Borromean windows of AAABB and its parts, in soft-core wells

Particles move in the three-dimensional continuum at zero total momentum, with H = Σkᵢpᵢ² + gΣxᵢⱼ v(rᵢⱼ), p = −i∇ and v(r) = 4 exp(−(r/0.3)²) − exp(−r²). Here k = ħ²/2m is 1 for A and 1 for B, and x is 0 for AA, 1 for AB and 0 for BB. Like particles are bosons. For AAB, ABB, AAAB, AABB and AAABB, numbered as written, bound the critical g above which H has negative spectrum. Which can be bound while none of their parts is?

Bounds are rounded outwards (lower ones down, upper ones up), which can only narrow a proved window. The table's ratios come from the printed bounds, and are also rounded outwards.

Counting nodes at zero energy shows that p² + gv first binds at g₀ ∈ [3.2572, 3.2573]. So a pair binds at g₀(kᵢ + kⱼ)/x, which is in [6.514, 6.515] for AB.
If the kinetic energy T is at least Σaᵢⱼpᵢⱼ², with each pᵢⱼ conjugate to rᵢⱼ, then H ≥ 0 for g ≤ g₀ min(a/x). The naive shares (kᵢ + kⱼ)/(number of bodies − 1) drop each pair's overall motion, and Hall and Post's (kᵢ + kⱼ)(mᵢ + mⱼ)/Σm do not. Better still, take a simplex with squared edges Dᵢⱼ, put (Dⱼₗ − Dᵢₗ)/2Dᵢⱼ of each spectator's pₗ into pᵢⱼ, match T whenever pᵢ = −pⱼ and the rest vanish, and tune D until a is nearly proportional to x. Shares and their equations are exact rationals, used unrounded, and decimals of a/x are rounded down. In the other direction, a trial state has negative energy above g = ⟨T⟩/⟨−Σxv⟩.

AAB. For AB, the naive a/x = 1 gives 3.257, and Hall and Post's 4/3 gives 4.342. Edges D₁₂ = 38 and D₁₃ = 26 give p₁₂ = (p₁ − p₂)/2 and p₁₃ = (p₁ − p₃)/2 − (3/13)p₂. Matching needs
a₁₂ + (361/338) a₁₃ = 2
(1/4) a₁₂ + (725/676) a₁₃ = 2
so T = (4/363) p₁₂² + (676/363) (p₁₃² + p₂₃²). Now a/x ≥ 1.862, and nothing binds up to 6.064.

ABB. For AB, the naive a/x = 1 gives 3.257, and Hall and Post's 4/3 gives 4.342. Edges D₁₂ = 26 and D₂₃ = 38 give p₁₂ = (p₁ − p₂)/2 + (3/13)p₃ and p₂₃ = (p₂ − p₃)/2. Matching needs
(725/676) a₁₂ + (1/4) a₂₃ = 2
(361/338) a₁₂ + a₂₃ = 2
so T = (676/363) (p₁₂² + p₁₃²) + (4/363) p₂₃². Now a/x ≥ 1.862, and nothing binds up to 6.064.

AAAB. For AB, the naive a/x = 2/3 gives 2.171, and Hall and Post's 1 gives 3.257. Edges D₁₂ = 136 and D₁₄ = 91 give p₁₂ = (p₁ − p₂)/2 and p₁₄ = (p₁ − p₄)/2 − (45/182)(p₂ + p₃). Matching needs
(3/2) a₁₂ + 1.1168 a₁₄ ≈ 2
(1/2) a₁₂ + 1.1278 a₁₄ ≈ 2
so T ≈ 0.01939 (p₁₂² + p₁₃² + p₂₃²) + 1.765 (p₁₄² + p₂₄² + p₃₄²). Now a/x ≥ 1.764, and nothing binds up to 5.745.

AABB. For AB, the naive a/x = 2/3 gives 2.171, and Hall and Post's 1 gives 3.257. Edges D₁₂ = 41, D₁₃ = 35 and D₃₄ = 41 give p₁₂ = (p₁ − p₂)/2, p₁₃ = (p₁ − p₃)/2 − (3/35)p₂ + (3/35)p₄ and p₃₄ = (p₃ − p₄)/2. Matching needs
a₁₂ + (1681/1225) a₁₃ = 2
(1/4) a₁₂ + (3363/2450) a₁₃ + (1/4) a₃₄ = 2
(1681/1225) a₁₃ + a₃₄ = 2
so T = (1/841) p₁₂² + (1225/841) (p₁₃² + p₁₄² + p₂₃² + p₂₄²) + (1/841) p₃₄². Now a/x ≥ 1.456, and nothing binds up to 4.742.

AAABB. For AB, the naive a/x = 1/2 gives 1.628, and Hall and Post's 4/5 gives 2.605. Edges D₁₂ = 80, D₁₄ = 64 and D₄₅ = 65 give p₁₂ = (p₁ − p₂)/2, p₁₄ = (p₁ − p₄)/2 − (1/8)(p₂ + p₃) + (1/128)p₅ and p₄₅ = (p₄ − p₅)/2. Matching needs
(3/2) a₁₂ + (25/16) a₁₄ = 2
(1/2) a₁₂ + 1.5588 a₁₄ + (1/4) a₄₅ ≈ 2
1.5472 a₁₄ + a₄₅ ≈ 2
so T ≈ 0.0001875 (p₁₂² + p₁₃² + p₂₃²) + 1.280 (p₁₄² + p₁₅² + p₂₄² + p₂₅² + p₃₄² + p₃₅²) + 0.01981 p₄₅². Now a/x ≥ 1.279, and nothing binds up to 4.165.

Sums of correlated Gaussians (their number and time in brackets) give upper bounds. The last column is the critical g relative to the g at which one of the cluster's pairs first binds, so it is at most 1.
cluster | critical g ≥ | ≤, small basis | ≤, large basis | ratio
AAB | 6.064 | 6.562 (8, 0.1 s) | 6.469 (32, 0.9 s) | [0.930, 0.994]
ABB | 6.064 | 6.562 (8, 0.1 s) | 6.468 (32, 0.8 s) | [0.930, 0.993]
AAAB | 5.745 | 6.505 (6, 0.2 s) | 6.379 (28, 3.1 s) | [0.881, 0.980]
AABB | 4.742 | 5.742 (10, 0.4 s) | 5.707 (48, 8.9 s) | [0.727, 0.877]
AAABB | 4.165 | 5.231 (6, 0.8 s) | 5.193 (28, 16 s) | [0.639, 0.798]
AAB is bound with no bound part for 6.469 < g ≤ 6.514. ABB is bound with no bound part for 6.468 < g ≤ 6.514. AAAB has negative spectrum before any pair does, but AAB is only excluded up to 6.064, so which of them binds first is undecided. AABB is bound with no bound part for 5.707 < g ≤ 6.064. AAABB has negative spectrum before any pair does, but AABB is only excluded up to 4.742, so which of them binds first is undecided.